Lower bounds from spin-reflection positivity for p-divinylbenzene in the Pariser–Parr–Pople model

The molecule is C₁₀H₁₀, with the SMILES C=Cc1ccc(C=C)cc1. Its 10 carbons, numbered in that order, have one π orbital each, and the 10 bonds are 1–2–…–8, 9–10, 3–10 and 6–9. The Hamiltonian is H = −Σ tᵢⱼhᵢⱼ + U Σ nᵢ↑nᵢ↓ + Σ Vᵢⱼ(nᵢ − 1)(nⱼ − 1), where hᵢⱼ = Σσ (c†ᵢσ cⱼσ + h.c.) hops along a bond. The hopping tᵢⱼ is 2.6 eV on 1–2 and 7–8, 2.2 eV on 2–3 and 6–7, and 2.4 eV on the other bonds, with U = 8 eV. The geometry is idealized as flat, with bonds of 1.4 Å, regular rings, radial bonds from the rings and 120° angles in the chains; 1–2–3–4 and 9–6–7–8 are trans. The last sum has each pair of atoms once. At r Å apart, Vᵢⱼ is the screened form U/(2√(1 + 0.6117r²)) rounded to 0.01 eV, which at the shortest distances gives 2.70 eV at 1.40 Å, 1.87 eV at 2.42 Å and 1.66 eV at 2.80 Å.

E(M) is the lowest energy of this finite lattice model with 10 π electrons and Sᶻ = M, that is, with total spin at least M. We certify these energies and the spin gap.

Bounds are rounded outwards (lower ones down, upper ones up), unless marked ≈. Differences and percentages come from the printed numbers.

Atoms 1, 3, 5, 7 and 9 form one sublattice, against five in the other, and we start from half the difference, M = 0. Exchange particles and holes for the down spins, with a sign on one sublattice. A state becomes a 252×252 matrix W, indexed by the occupations a of five up electrons and b of five down holes. H acts as L(W) = TW + WT + D∘W, where T is the spinless hopping, ∘ multiplies entries, and D(a, b) = ½Σᵢⱼ Vᵢⱼ(aᵢ − bᵢ)(aⱼ − bⱼ) with Vᵢᵢ = 8 eV. Moving one electron from atom 1 to 2 costs D = 8 − 2.7 = 5.3 eV. The matrix V has no eigenvalue below 4.61 eV, so the cross term −a·Vb is minus a Gram matrix.

Replacing a Hermitian W by |W| can't raise that term and changes no other, so some lowest state has W₀ ⪰ 0 (Lieb). If W ≻ 0 and L(W) ⪰ eW, then E(0) tr(W₀W) = tr(W₀L(W)) ≥ e tr(W₀W). This matrix form of Barta's bound needs only 252×252 factorizations for 63,504 amplitudes. The Hückel levels are ±5.255, ±3.960, ±2.564, ±2.400 and ±1.459 eV. W = 1 has L(W) = 2T, so the lowest five give e ≈ 2×(−15.638) = −31.276 eV. The best determinant found gives −17.76700 eV and a converged Lanczos vector −20.04636 eV. Errors below are measured from the latter, as shares of the correlation energy between the two, 2.27936 eV.

The matrix exp(−βT) is a projected spin-density-wave state, and multiplying its entries by exp(−gD), a Jastrow factor, keeps it positive (β and g are in 1/eV). With tr W² = 1 and δ = 10⁻⁷ added to the diagonal, the largest e and the Rayleigh quotient bracket E(0) (a dash is below −100):

β | g = 0 | g = 0.02 | g = 0.05 | g = 0.07 | g = 0.1
0.2 | [−22.2, −15.8] | [−22.6, −15.2] | [−23.4, −14.0] | [−23.9, −13.2] | [−24.6, −11.9]
0.4 | [–, −18.6] | [−53, −18.8] | [−20.88, −18.7] | [−21.3, −18.4] | [−22.0, −17.5]
0.5 | [–, −18.6] | [−82, −19.17] | [−25.4, −19.47] | [−20.73, −19.35] | [−21.5, −18.7]
1 | [–, −17.8] | [–, −18.7] | [−51, −19.65] | [−38, −19.89] | [−35, −19.81]
2 | [–, −17.6] | [–, −18.6] | [−99, −19.53] | [−76, −19.81] | [−63, −19.79]
5 | [–, −17.6] | [–, −18.6] | [–, −19.52] | [–, −19.81] | [–, −19.78]

The best lower bound here, at β = 0.5 and g = 0.07, errs by 30%, and the best upper bound, at β = 1 and g = 0.07, by 6.9%. The latter state's own lower bound is worse than that of W = 1. Lanczos vectors grown from W = 1 needn't be positive, so δ is tuned for their lower bounds.

steps | least eigenvalue of W | δ | E(0) ≥ | error | E(0) ≤ | error
4 | −0.05 | 0.1 | −23.93 | 170% | −16.040 | 176%
8 | −0.006 | 0.1 | −22.04 | 87% | −19.881 | 7.3%
12 | −7×10⁻⁴ | 0.01 | −21.70 | 73% | −20.0429 | 0.15%
16 | −10⁻⁴ | 0.001 | −20.54 | 22% | −20.04629 | 0.0031%

After 57 Lanczos steps, W's eigenvalues begin 0.898, 0.232, 0.206, 0.180 and 0.112. With δ = 10⁻⁹ it proves −20.04637 ≤ E(0) ≤ −20.04636 eV, in 0.4 s. Other sectors go the same way.

M | size of W | free electrons | E(M) ≥ | E(M) ≤ | E(M) − E(M − 1)
0 | 252 | −31.276 | −20.0464 | −20.0463 | –
1 | 210 | −28.358 | −17.8457 | −17.8456 | [2.2006, 2.2008]
2 | 120 | −23.558 | −14.7553 | −14.7552 | [3.0903, 3.0905]
3 | 45 | −18.430 | −11.5043 | −11.5042 | [3.2509, 3.2511]
4 | 10 | −10.510 | −6.3320 | −6.3319 | [5.1722, 5.1724]
5 | 1 | 0.000 | 0.0000 | 0.0000 | [6.3319, 6.3320]

So the ground state is a singlet, and the lowest state of higher spin is 2.2006 to 2.2008 eV above it, against 2.918 eV for free electrons.